Casimir bounds for Fe₉ as an elongated square pyramid

All 9 sites are Fe³⁺ (s = 5/2). H = Σ J Sᵢ·Sⱼ over 16 bonds (model values, cm⁻¹):
J = 30 on 1–2, 1–4, 1–5, 1–9, 2–3, 2–6, 2–9, 3–4, 3–7, 3–9, 4–8, 4–9, 5–6, 5–8, 6–7, 7–8
Bound E₀, the lowest of its 1.0×10⁷ energies, by splitting H into solvable pieces.

Bounds, including those in the coupled state's steps, are rounded outwards (lower ones down, upper ones up). Gaps, the slack and its shares come from the printed numbers.

If H is a sum of pieces, E₀ is at least the sum of their lowest eigenvalues. S(A) sums the spins on the sites A, so S(A)² = Σ s(s+1) + 2Σ Sᵢ·Sⱼ. Two such spins of sizes a and b, coupled to c (written a ⊗ b → c), have S(A)·S(B) = [c(c+1) − a(a+1) − b(b+1)]/2. Images are under the 8 symmetries generated by (2 4)(6 8) and (1 2)(3 4)(5 6)(7 8).

Minimizing each bond, E₀ ≥ −16×30×(5/2)×(5/2 + 1) = −4200. That would need S₁·S(2,4,5,9) = −4×8.75 = −35, below its minimum −27.5.

A star is a site with some of its neighbours. A linear program shares the couplings among stars:
  15 S₁·S(2,4,5,9) ≥ −15×(5/2)×(10 + 1) = −412.5; likewise S₂·S(1,3,6,9), S₃·S(2,4,7,9) and S₄·S(1,3,8,9)
  15 S₉·S(1,2,3,4) ≥ −15×(5/2)×(10 + 1) = −412.5
  15 S₅·S(1,6,8) ≥ −15×(5/2)×(15/2 + 1) = −318.75; likewise S₆·S(2,5,7), S₇·S(3,6,8) and S₈·S(4,5,7)
Pairs in several pieces get their full J: 2×15 = 30 on 1–2, 1–5, 1–9, 5–6 (and pairs equivalent by symmetry). So E₀ ≥ −4×412.5 − 412.5 − 4×318.75 = −3337.5. No weights do better: ⟨Sᵢ·Sⱼ⟩ = −7.1875 on 1–2, 1–4, 2–3, 3–4; −6.25 on 1–5, 2–6, 3–7, 4–8; −6.875 on 1–9, 2–9, 3–9, 4–9; −7.5 on 5–6, 5–8, 6–7, 7–8 obeys all such inequalities at this energy. But it makes S(1,2,9)² = 26.25 + 2×(−7.1875 − 2×6.875) = −15.625, below its minimum 0.75.

Adding triangles:
  15 S₅·S(1,6,8) ≥ −15×(5/2)×(15/2 + 1) = −318.75; likewise S₆·S(2,5,7), S₇·S(3,6,8) and S₈·S(4,5,7)
  7.5 S₁·S(2,5) ≥ −7.5×(5/2)×(5 + 1) = −112.5 [8 images]
  7.5 S(1,2,9)² ≥ 7.5×(1/2)×(3/2) = 5.625; likewise S(1,4,9)², S(2,3,9)² and S(3,4,9)²
Pairs in several pieces get their full J: 15 + 2×7.5 = 30 on 1–2, 1–5; 2×15 = 30 on 1–9, 5–6 (and pairs equivalent by symmetry). Subtract the squares' s(s+1) terms, 90×8.75 = 787.5. So E₀ ≥ −4×318.75 − 8×112.5 + 4×5.625 − 787.5 = −2940. Bicliques such as S(1,3)·S(2,4,9) gain nothing.

S(A)², S(B)² and S(A)·S(B) commute, so mixed pieces are solvable too, bonded or not:
  0.8 S(1…9)² ≥ 0.8×(1/2)×(3/2) = 0.6
  −1.6 S₅·S(2,3,4,7,9) + 0.35 S(2,3,4,7,9)² is least at 5/2 ⊗ 11/2 → 8: −1.6×13.75 + 0.35×35.75 = −9.4875 [4 images]
  13.5 S₁·S(2,4,5,9) + 2.1 S(2,4,5,9)² is least at 5/2 ⊗ 8 → 11/2: 13.5×(−22.5) + 2.1×72 = −152.55 [4 images]
  −4.9 S(5,7)·S(2,4,9) + 0.8 S(5,7)² + 2.2 S(2,4,9)² is least at 5 ⊗ 11/2 → 21/2: −4.9×27.5 + 0.8×30 + 2.2×35.75 = −32.1 [2 images]
  14.2 S₅·S(1,6,8) ≥ −14.2×(5/2)×(15/2 + 1) = −301.75; likewise S₆·S(2,5,7), S₇·S(3,6,8) and S₈·S(4,5,7)
  −15.8 S₁·S₃ ≥ −15.8×(5/2)×(5/2) = −98.75; likewise S₂·S₄
Pairs in several pieces get their full J: 2×13.5 + 1.6 + 2×0.7 = 30 on 1–2; 4.4 + 2×4.2 + 1.6 + 2×0.7 − 15.8 = 0 on 1–3; 14.2 + 13.5 + 1.6 + 0.7 = 30 on 1–5; 4.2 + 1.6 + 0.7 − 1.6 − 4.9 = 0 on 1–6, 5–9; 1.6 − 1.6 = 0 on 1–7; 13.5 + 4.4 + 2×4.2 + 1.6 + 3×0.7 = 30 on 1–9; 2×14.2 + 1.6 = 30 on 5–6; 2×1.6 − 2×1.6 = 0 on 5–7 (and pairs equivalent by symmetry). Subtract the squares' s(s+1) terms, 64.2×8.75 = 561.75. So E₀ ≥ 0.6 − 4×9.4875 − 4×152.55 − 2×32.1 − 4×301.75 − 2×98.75 − 561.75 = −2678.

Any state's mean energy bounds E₀ from above. A collinear state with 2, 4, 5, 7 down frustrates 1–9, 3–9 and gives −14×187.5 + 2×187.5 = −2250. In a coupled state Sᵢ acts as gᵢS(A) (projection theorem), with g = 1 at first. Joining A to B adds the energy K times the product S(A)·S(B), where K = Σ J gᵢgⱼ over the bonds between them:
  Align S(2,4) to 5: g = 1/2.
  Align S(3,6,8) to 15/2: g = 1/3.
  S(3,6,8) with S₇, 15/2 ⊗ 5/2 → 5: product (30 − 63.75 − 8.75)/2 = −21.25, K = 3×30×(1/3) = 30, energy −637.5; g scales by (63.75 − 21.25)/30 = 17/12 and −5/12.
  S₁ with S(3,6,7,8), 5/2 ⊗ 5 → 15/2: product (63.75 − 8.75 − 30)/2 = 12.5, K = 0, energy 0; g scales by (8.75 + 12.5)/63.75 = 1/3 and 2/3.
  S(1,3,6,7,8) with S₅, 15/2 ⊗ 5/2 → 5: product (30 − 63.75 − 8.75)/2 = −21.25, K = 30×(1/3) + 2×30×(17/54) = 260/9, energy −5525/9; g scales by (63.75 − 21.25)/30 = 17/12 and −5/12.
  S(1,3,5,6,7,8) with S(2,4), 5 ⊗ 5 → 2: product (6 − 30 − 30)/2 = −27, K = 2×30×(17/36)×(1/2) + 4×30×(289/648)×(1/2) = 1105/27, energy −1105; g scales by 1/2 and 1/2.
  S(1…8) with S₉, 2 ⊗ 5/2 → 1/2: product (0.75 − 6 − 8.75)/2 = −7, K = 30×(17/72) + 2×30×(1/4) + 30×(289/1296) = 6215/216, energy < −201.412.
So E₀ ≤ −637.5 − 5525/9 − 1105 − 201.412 < −2557.8, with S = 1/2.

method | certified E₀ | relative gap to −2618.4
16 bonds | ≥ −4200.0 | 60%
+ 71 stars | ≥ −3337.5 | 27%
+ 4 triangles | ≥ −2940.0 | 12%
+ 12 bicliques | ≥ −2940.0 | 12%
17 pieces as above | ≥ −2678.0 | 2.3%
best mixed pieces found (0.2 s) | ≥ −2677.2 | 2.2%
SDP, ⟨O†O⟩ ≥ 0 for O linear in the spins (9 moments, <0.1 s) | ≥ −3259.2 | 24%
SDP, O quadratic (125 moments, 0.1 s) | ≥ −2624.6 | 0.24%
collinear | ≤ −2250.0 | 14%
coupled | ≤ −2557.8 | 2.3%
matrix-product state (80 multiplets kept, S = 1/2, 1 s) | ≤ −2618.4 | 0

Uncertified ⟨Sᵢ·Sⱼ⟩, averaged over images, in the matrix-product state (coupled state in brackets): −6.10 (−6.20) on 1–2, −6.80 (−6.55) on 1–5, −1.95 (−1.68) on 1–9, −6.98 (−6.89) on 5–6. The last split's slack, −2618.4 + 2678 = 59.6, divides among its pieces by how far their means in that state (from unrounded correlations) exceed their minima:
piece | mean | minimum | share with images
14.2 S₅·S(1,6,8) | −294.8 | −301.75 | 47%
−4.9 S(5,7)·S(2,4,9) + 0.8 S(5,7)² + 2.2 S(2,4,9)² | −25.3 | −32.1 | 23%
13.5 S₁·S(2,4,5,9) + 2.1 S(2,4,5,9)² | −149.9 | −152.55 | 18%
−15.8 S₁·S₃ | −96.5 | −98.75 | 8%
−1.6 S₅·S(2,3,4,7,9) + 0.35 S(2,3,4,7,9)² | −8.79 | −9.4875 | 5%
0.8 S(1…9)² | 0.6 | 0.6 | 0%
Rounding makes the shares total 101%.